Rydberg blockade on a 5×2 array, at detuning Δ = 1.5

10 atoms sit on a square grid of spacing 1:
  1  2
  3  4
  5  6
  7  8
  9 10
A radius of 1.6 blockades 21 pairs: 1–2, 1–3, 1–4, 2–3, 2–4, 3–4, 3–5, 3–6, 4–5, 4–6, 5–6, 5–7, 5–8, 6–7, 6–8, 7–8, 7–9, 7–10, 8–9, 8–10, 9–10. No such pair may be doubly excited. In units of half the Rabi frequency, H = −Σ σˣᵢ − Δk on the allowed configurations, where k counts excited atoms and Δ = 1.5. Bound the lowest energy E₀.

Bounds, including those on Hψ/ψ, ⟨k⟩ and the cliques' levels, are rounded outwards (lower ones down, upper ones up). Widths come from the printed bounds.

Keeping the blockade only inside the cliques {1,2}, {3,4,5,6}, {7,8,9,10} enlarges the space, which can only lower the energy. Each clique is then a superatom whose drive grows as √size, with lowest level −(1.5 + √(2.25 + 4×4))/2 > −2.887 and −(1.5 + √(2.25 + 4×2))/2 > −2.351, so E₀ ≥ −2×2.887 − 2.351 = −8.125.

Off-diagonal elements are ≤ 0, so E₀ ≥ min Hψ/ψ for any ψ > 0 (Barta). The N(k) configurations with k excitations leave at most F(k) atoms free to be excited. Take ψ = 0.82ᵏ. Then Hψ/ψ (last column) is lowest for an excited set that leaves the most free:
k | N | such a set | its free atoms | F | −k/0.82 − 1.5k − 0.82F ≥
0 | 1 | {} | {1…10} | 10 | −8.2
1 | 10 | {1} | {5…10} | 6 | −7.64
2 | 24 | {1,5} | {9,10} | 2 | −7.08
3 | 8 | {1,5,9} | {} | 0 | −8.16
So this ψ gives E₀ ≥ −8.20. From above, ψ = 0.85ᵏ weights the rows by N×0.7225ᵏ ≈ 1, 7.23, 12.5, 3.02. The unrounded weights give ⟨k⟩ ≥ 1.738, so E₀ ≤ −(1.5 + 2/0.85)⟨k⟩ ≤ −6.69.

Now let ψ be any function of k. Barta gives E₀ ≥ −7.54 if every ratio r(k) = ψ(k+1)/ψ(k) has F(k)r(k) ≤ 7.54 − 1.5k − k/r(k−1). Rounding each down:
  r(0) = 7.54/10 → 0.754
  r(1) = (7.54 − 1.5 − 1/0.754)/6 → 0.785
  r(2) = (7.54 − 3 − 2/0.785)/2 → 0.996
and finally 7.54 − 4.5 − 3/0.996 ≈ 0.028 ≥ 0. This is a tridiagonal eigenproblem with squared off-diagonals (k+1)F(k) = 10, 12, 6. Rayleigh's upper bound replaces F(k) by its mean (k+1)N(k+1)/N(k), giving 10, 2²×24/10 ≈ 9.60, 3²×8/24 ≈ 3.00.

Or each excited atom brings its own factor:
atoms | neighbours | factor | true occupation ≈
1, 2, 9, 10 | 1: {2,3,4} | 0.97 | 0.34
3, 4, 7, 8 | 3: {1,2,4,5,6} | 0.44 | 0.01
5, 6 | 5: {3,4,6,7,8} | 0.97 | 0.32
Of the 43 configurations, none is worse than the first of these three:
  {1,5,9} excited, none free: −4.5 − 3/0.97 ≥ −7.593
  none excited, all free: −6×0.97 − 4×0.44 ≥ −7.580
  {3,7} excited, none free: −3 − 2/0.44 ≥ −7.546
So E₀ ≥ −7.593, against −8.20 with one factor.

Barta's and Rayleigh's bounds, each optimized separately, with parameters counted after symmetry and widths relative to the 2.6664 that driving provably gains below −4.5:
  ψ(k), from the two tridiagonal eigenvalues (3 parameters): [−7.5311, −6.8047], 27%
  a factor per excited atom (3 parameters): [−7.5834, −7.1578], 16%
  × a function of k (5 parameters): [−7.2850, −7.1623], 4.6%
  × a factor per free atom (7 parameters): [−7.1817, −7.1659], 0.59%
  eigenvector (all 43 configurations): [−7.1665, −7.1664]

Eigenvectors also give E₀ ≥ −6.6652 at Δ = 1.25 and −7.6992 at 1.75. By concavity in Δ, the ground state's ⟨k⟩ lies between 4(7.1664 − 6.6652) = 2.0048 and 4(7.6992 − 7.1664) = 2.1312.